A Schur complement for hard-core bosons on an open chain of four sites

The bonds ⟨ij⟩ are 1–2, 2–3, 3–4. N bosons, at most one to a site, have H = Σ [V nᵢnⱼ − t(bᵢ†bⱼ + bⱼ†bᵢ)]. Enclose the lowest eigenvalue E₀ for
  (a) N = 2; t = 1; V = −4
  (b) N = 2; t = 3 on 2–3 and 2 elsewhere; V = 3 on 2–3 and −2 elsewhere
  (c) N = 2; t = 1 on 2–3 and 2 elsewhere; V = 8 on 2–3 and −4 elsewhere
  (d) N = 2; t = 2 on 2–3 and 1 elsewhere; V = −2 on 2–3 and 6 elsewhere

Bounds, including intermediate ones, are rounded outwards (lower ones down, upper ones up). Percentages come from the rounded numbers as printed.

(a) No off-diagonal element is positive, so by Perron–Frobenius some ground state is nonnegative and has every symmetry. Up to the site permutation (1 4)(2 3), the amplitudes (with their weights) are ψ₁ on 1100 (2), ψ₂ on 1010 (2), ψ₃ on 1001 (1), ψ₄ on 0110 (1). The weight w counts the configurations that share an amplitude. H is symmetric for the squared norm Σ wψ², and ⟨H⟩ = Σ wψ(Hψ)/Σ wψ². On the amplitudes, H acts as
  (Hψ)₁ = −4ψ₁ − ψ₂
  (Hψ)₂ = −ψ₁ − ψ₃ − ψ₄
  (Hψ)₃ = −2ψ₂
  (Hψ)₄ = −2ψ₂ − 4ψ₄

Single out ψ₁, which has the lowest diagonal entry. Call its index a, and write Hₐₖ for the coefficient of ψₖ in (Hψ)ₐ. The block Q of the other amplitudes has no positive off-diagonal element. So for any positive vector u, it exceeds the diagonal matrix of the ratios dₖ = (Qu)ₖ/uₖ by a sum of squares. Eliminating those amplitudes then proves H ≥ E, if E is below every dₖ and Σₖ HₐₖHₖₐ/(dₖ − E) ≤ Hₐₐ − E. With u = (7, 3, 20) the ratios are −23/7, −14/3, −47/10, and E = −4.71 passes:
  1/(−23/7 + 4.71) ≤ 0.7022 ≤ −4 + 4.71 = 0.71.

For an upper bound, ψ = (7, 5, 2, 14) has Hψ = (−33, −23, −10, −66) and ⟨H⟩ = (−462 − 230 − 20 − 924)/(98 + 50 + 4 + 196) = −409/87 ≤ −4.7011. Ignoring the degeneracy H₁₁ = H₄₄, second-order perturbation theory, Hₐₐ − Σₖ HₐₖHₖₐ/(Hₖₖ − Hₐₐ), gives −4 − 1/4 = −4.25, provably too high.

Hence −4.71 ≤ E₀ ≤ −4.7011, a gap of 1.3% of the trial energy's depth below the best unsymmetrized configuration (at −4). Numerically (uncertified) E₀ ≈ −4.70156, so the lower bound has 95% of the slack.

(b) Now
  (Hψ)₁ = −2ψ₁ − 3ψ₂
  (Hψ)₂ = −3ψ₁ − 2ψ₃ − 2ψ₄
  (Hψ)₃ = −4ψ₂
  (Hψ)₄ = −4ψ₂ + 3ψ₄

Single out ψ₁. With u = (1, …, 1) the ratios are −4, −4, −1, and E = −6.26 passes:
  9/(−4 + 6.26) ≤ 3.9824 ≤ −2 + 6.26 = 4.26.

With u = (10, 8, 5) the ratios are −13/5, −5, −5, and E = −5.32 passes:
  9/(−13/5 + 5.32) ≤ 3.3089 ≤ −2 + 5.32 = 3.32.

For an upper bound, ψ = (9, 10, 8, 5) has Hψ = (−48, −53, −40, −25) and ⟨H⟩ = (−864 − 1060 − 320 − 125)/(162 + 200 + 64 + 25) = −2369/451 ≤ −5.2527. Second-order perturbation theory gives −2 − 9/2 = −6.5, provably too low.

Hence −5.32 ≤ E₀ ≤ −5.2527, a gap of 2.1% of the trial energy's depth below the best unsymmetrized configuration (at −2). Numerically E₀ ≈ −5.2556, so the lower bound has 96% of the slack.

(c) Now
  (Hψ)₁ = −4ψ₁ − ψ₂
  (Hψ)₂ = −ψ₁ − 2ψ₃ − 2ψ₄
  (Hψ)₃ = −4ψ₂
  (Hψ)₄ = −4ψ₂ + 8ψ₄

Single out ψ₁. With u = (1, …, 1) the ratios are −4, −4, 4, and E = −5.09 passes:
  1/(−4 + 5.09) ≤ 0.9175 ≤ −4 + 5.09 = 1.09.

With u = (3, 3, 1) the ratios are −8/3, −4, −4, and E = −4.54 passes:
  1/(−8/3 + 4.54) ≤ 0.5339 ≤ −4 + 4.54 = 0.54.

For an upper bound, ψ = (18, 9, 8, 3) has Hψ = (−81, −40, −36, −12) and ⟨H⟩ = (−2916 − 720 − 288 − 36)/(648 + 162 + 64 + 9) = −3960/883 ≤ −4.4847. Second-order perturbation theory gives −4 − 1/4 = −4.25, provably too high.

Hence −4.54 ≤ E₀ ≤ −4.4847, a gap of 11% of the trial energy's depth below the best unsymmetrized configuration (at −4). Numerically E₀ ≈ −4.4852, so the lower bound has over 99% of the slack.

(d) Now
  (Hψ)₁ = 6ψ₁ − 2ψ₂
  (Hψ)₂ = −2ψ₁ − ψ₃ − ψ₄
  (Hψ)₃ = −2ψ₂
  (Hψ)₄ = −2ψ₂ − 2ψ₄

Single out ψ₄. With u = (1, …, 1) the ratios are 4, −3, −2, and E = −4.04 passes:
  2/(−3 + 4.04) ≤ 1.9231 ≤ −2 + 4.04 = 2.04.

With u = (1, 4, 3) the ratios are −2, −5/4, −8/3, and E = −3.09 passes:
  2/(−5/4 + 3.09) ≤ 1.0870 ≤ −2 + 3.09 = 1.09.

For an upper bound, ψ = (2, 9, 6, 17) has Hψ = (−6, −27, −18, −52) and ⟨H⟩ = (−24 − 486 − 108 − 884)/(8 + 162 + 36 + 289) = −1502/495 ≤ −3.0343. Second-order perturbation theory gives −2 − 1 = −3, provably too high.

Hence −3.09 ≤ E₀ ≤ −3.0343, a gap of 5.4% of the trial energy's depth below the best unsymmetrized configuration (at −2). Numerically E₀ ≈ −3.0347, so the lower bound has over 99% of the slack.